Quantum free energy of a sextic oscillator at T = 1/2

With ħ and Boltzmann's constant 1, H = p²/2 + V on the whole line, and V = x⁶ + (1/2)x². Bound F = −T ln Z, where Z = tr e^(−H/T).

Bounds are rounded outwards (lower ones down, upper ones up), and the gaps between them come from the printed numbers, unless stated otherwise.

Take a Gaussian state centred at 0 with variances 2/9 in x and 6/5 in p. By Wick, ⟨x⁶⟩ = 40/243 and ⟨x²⟩ = 2/9, so ⟨H⟩ = 3/5 + 40/243 + 1/9 = 1064/1215. The variances' product is (n + ½)² = 4/15, and that Bose occupation n gives the entropy S = (n + 1)ln(n + 1) − n ln n ≈ 0.0839. Any state has ⟨H⟩ − TS ≥ F (Gibbs–Bogoliubov), so F ≤ 0.8338.

Oscillator states |n⟩ of frequency 7/3 have ⟨H⟩ ≈ 0.19679n³ + 0.29519n² + 1.7745n + 0.83807, whose lowest values are 0.838, 3.105, 7.142, 14.132, 25.254. By Peierls's inequality their Boltzmann factors sum to at most Z, so all those with n ≤ 39 together give F ≤ 0.8328.

From below, V = (49/50)x² − 16/125 + P with P = (x² + 4/5)(x² − 2/5)² ≥ 0. Dropping P lowers every level, and leaves a harmonic well with floor −16/125 and ω² = 49/25. The floor plus T ln(2 sinh(ω/2T)), about −0.1280 + 0.6686, gives F ≥ 0.5406.

Golden–Thompson, tr e^(A+B) ≤ tr e^A e^B, puts F above its classical value: Z ≤ √(T/2π) ∫e^(−V/T). The first factor is 0.2821, and interval arithmetic puts the integral at most 1.3216, so F ≥ 0.4933. Keeping ω²x²/2 with the kinetic energy, for ω = 7/4, Mehler's kernel gives Z ≤ √(ω/(2π sinh(ω/T))) ∫exp((κx² − V)/T) with κ = ω²/2 − Tω tanh(ω/2T) ≈ 0.7075. The first factor is 0.12976, and with κ unrounded the integral is at most 1.8464, so F ≥ 0.7144.

Jensen's inequality for paths about their centroid (Feynman–Hibbs) smears V with variance 1/(12T) = 1/6 into x⁶ + (5/2)x⁴ + (7/4)x² + 11/72. The same formula then bounds Z from below, with an integral of at least 0.59058, so F ≤ 0.8961. Binding paths to their centroid with frequency ω = 7/3 (Feynman–Kleinert) cuts the variance to v = (T/ω²)(u coth u − 1) ≈ 0.12652, where u = ω/2T, and adds T ln(sinh u/u) − ω²v/2 ≈ 0.0473. The potential is then about x⁶ + 1.898x⁴ + 1.220x² + 0.1409. Unrounded, it gives an integral of at least 0.6844, so F ≤ 0.8224.

Another split, picked for its gap in a larger basis, is V = (83/16)x² − 125/32 + P with P = (x² + 5/2)(x² − 5/4)². Now keep P, and let Π project on the harmonic well's lowest states. The levels of ΠHΠ bound F from above. Replacing P by the smaller PΠ(ΠPΠ)⁻¹ΠP (Bazley–Fox) bounds it from below, and changes only finitely many harmonic levels, so the rest sum exactly. Gaps are relative to the estimated mean energy above V's minimum, Δ ≈ 0.838.
states | F ≥ | F ≤ | gap/Δ | time
2 | 0.748 | 0.932 | 22% | <0.01 s
4 | 0.789 | 0.807 | 2.1% | <0.01 s
6 | 0.7965 | 0.8009 | 0.53% | <0.01 s
8 | 0.7966 | 0.7980 | 0.17% | <0.01 s
12 | 0.797025 | 0.797116 | 0.011% | <0.01 s
16 | 0.7970373 | 0.7970414 | 0.00049% | <0.01 s
24 | 0.7970387 | 0.7970389 | 2.4×10⁻⁵% | <0.01 s
With 12 states the first levels lie in [0.8049, 0.8051], [2.8746, 2.8749], [5.770, 5.776], [9.323, 9.333], [13.38, 13.45]. With the first split, 12 states would leave an unrounded gap of 0.53% of Δ.

These are the bounds on F over a range of temperatures, with each simple method's parameters chosen anew.
T | harmonic: F ≥ | classical: F ≥ | Mehler: F ≥ | 24 states | Gaussian: F ≤ | Peierls: F ≤ | Hibbs: F ≤ | Kleinert: F ≤
2 | −0.604 | −0.132 | −0.016 | [0.055, 0.056] | 0.211 | 0.160 | 0.067 | 0.063
1 | 0.310 | 0.448 | 0.605 | [0.679, 0.680] | 0.745 | 0.735 | 0.710 | 0.696
1/2 | 0.540 | 0.493 | 0.714 | [0.797, 0.798] | 0.834 | 0.833 | 0.897 | 0.823
1/4 | 0.569 | 0.389 | 0.700 | [0.804, 0.805] | 0.839 | 0.839 | 1.376 | 0.837
1/8 | 0.573 | 0.270 | 0.668 | [0.804, 0.805] | 0.839 | 0.839 | 5.271 | 0.838